A moment hierarchy for spins 5/2 on a ring of 9

All 9 sites have spin s = 5/2. H = Σ J Sᵢ·Sⱼ over 9 bonds:
J = 1 on 1–2, 1–9, 2–3, 3–4, 4–5, 5–6, 6–7, 7–8, 8–9
It has 1.0×10⁷ states and 18 site symmetries. Enclose its ground-state energy E₀.

Bounds are rounded outwards (lower ones down, upper ones up), and μ is rounded up. Gaps and percentages come from the printed bounds.

Luttinger–Tisza. The matrix J has det(x − J) = (x + 1)²(x − 2)(x³ − 3x + 1)². Its lowest eigenvalue is about −1.8794 (2-fold), so J + μ ⪰ 0 for μ = 1.88. Then H + ½Σ μSᵢ² is a sum of squares, and E₀ ≥ −½Σ μ s(s+1) = −½(9×1.88×8.75) ≥ −74.025. With s² instead, unentangled states have ⟨H⟩ ≥ −52.875.

Or split H into solvable pieces and their symmetry images, and add up the minima. S(A) sums the spins on the sites A:
  0.5 S₁·S(2,9) ≥ −0.5×(5/2)×(5 + 1) = −7.5 [9 images]
Pairs in several pieces get their full J: 2×0.5 = 1 on 1–2 (and pairs equivalent by symmetry). So E₀ ≥ −9×7.5 = −67.5. Luttinger–Tisza's optimum would make 0.5 S₁·S(2,9) ≈ −8.22, below its minimum.

From above, couple spins of sizes a and b to c (a ⊗ b → c), step by step. In a coupled state Sᵢ acts as gᵢS(A) (projection theorem), with g = 1 at first. Joining A to B adds the energy K times the product S(A)·S(B), where K = Σ J gᵢgⱼ over the bonds between them:
  Align S(1,8) to 5: g = 1/2.
  Align S(2,4) to 5: g = 1/2.
  Align S(5,7) to 5: g = 1/2.
  S(2,4) with S₃, 5 ⊗ 5/2 → 5/2: product (8.75 − 30 − 8.75)/2 = −15, K = 2×1×(1/2) = 1, energy −15; g scales by (30 − 15)/8.75 = 12/7 and −5/7.
  S(1,8) with S₉, 5 ⊗ 5/2 → 5/2: product (8.75 − 30 − 8.75)/2 = −15, K = 2×1×(1/2) = 1, energy −15; g scales by (30 − 15)/8.75 = 12/7 and −5/7.
  S(1,8,9) with S(2,3,4), 5/2 ⊗ 5/2 → 3: product (12 − 8.75 − 8.75)/2 = −2.75, K = 1×(6/7)×(6/7) = 36/49, energy −99/49; g scales by 1/2 and 1/2.
  S(1,2,3,4,8,9) with S₆, 3 ⊗ 5/2 → 11/2: product (35.75 − 12 − 8.75)/2 = 7.5, K = 0, energy 0; g scales by (12 + 7.5)/35.75 = 6/11 and 5/11.
  S(1,2,3,4,6,8,9) with S(5,7), 11/2 ⊗ 5 → 1/2: product (0.75 − 35.75 − 30)/2 = −32.5, K = 2×1×(18/77)×(1/2) + 2×1×(5/11)×(1/2) = 53/77, energy −3445/154.
So E₀ ≤ −2×15 − 99/49 − 3445/154 < −54.390, with S = 1/2.

Matrix-product states of spin 1/2 keeping 10, 30 and 100 multiplets (1 s) certify E₀ ≤ −62.217, −62.315 and −62.316. From below, minimize ⟨H⟩ over moments that obey ⟨O†O⟩ ≥ 0 for O in a growing span of operators, and two commutator conditions that any ground state meets. Quadratics are Sᵢ·Sⱼ, Sᵢ×Sⱼ and the symmetric traceless tensors SᵢᵃSⱼᵇ (also with i = j). Gaps are relative to the best trial energy, −62.316:
  the identity and the 9 spins, which is Luttinger–Tisza with the best μ (4 moments, <0.1 s): E₀ ≥ −74.001, gap 19%
  + quadratics on the 9 bonds (22 moments, <0.1 s): E₀ ≥ −63.798, gap 2.4%
  + quadratics on 18 pairs within distance 2 (42 moments, <0.1 s): E₀ ≥ −63.631, gap 2.1%
  + quadratics on all 36 pairs (54 moments, 0.1 s): E₀ ≥ −62.965, gap 1.0%
  + ⟨[H, Sᵢ·Sⱼ×Sₖ]⟩ = 0 (54 moments, <0.1 s): E₀ ≥ −62.958, gap 1.0%
  + ⟨[O†, [H, O]]⟩ ≥ 0 (54 moments, 0.2 s): E₀ ≥ −62.919, gap 0.97%
  + Sᵢ(Sⱼ·Sₖ) and Sᵢ·Sⱼ×Sₖ on connected sites (114 moments, 0.2 s): E₀ ≥ −62.701, gap 0.62%
So −6.9668 ≤ E₀/9 ≤ −6.9240. Entanglement gains at least −52.875 + 62.316 = 9.441, and the enclosure's width, 0.385, is 4.1% of that.

The quadratics gain 11.036 in reaching −62.965. That bound falls to −63.616 (6% of the gain lost) without Sᵢ·Sⱼ, falls to −71.545 (78% of the gain lost) without Sᵢ×Sⱼ and barely changes without the tensors.

Uncertified mean ⟨Sᵢ·Sⱼ⟩ in the last relaxation (trial state in brackets):
  distance 1: −6.97 (−6.92) on 9 pairs like 1–2
  distance 2: 4.50 (4.48) on 9 pairs like 1–3
  distance 3: −2.82 (−2.81) on 9 pairs like 1–4
  distance 4: 0.92 (0.92) on 9 pairs like 1–5
The pieces' gap of 8.3% arises as the trial state's unrounded correlations give 0.5 S₁·S(2,9) ≈ −6.92 against −7.5.

With ⟨H⟩ at most the trial energy, quadratics and commutators certify that in any ground state ⟨Sᵢ·Sⱼ⟩, averaged over the 9 pairs like 1–3, is in [4.27, 4.65], out of [−8.75, 6.25]. Likewise S(S+1) ≤ 3.1, so the total spin is 1/2.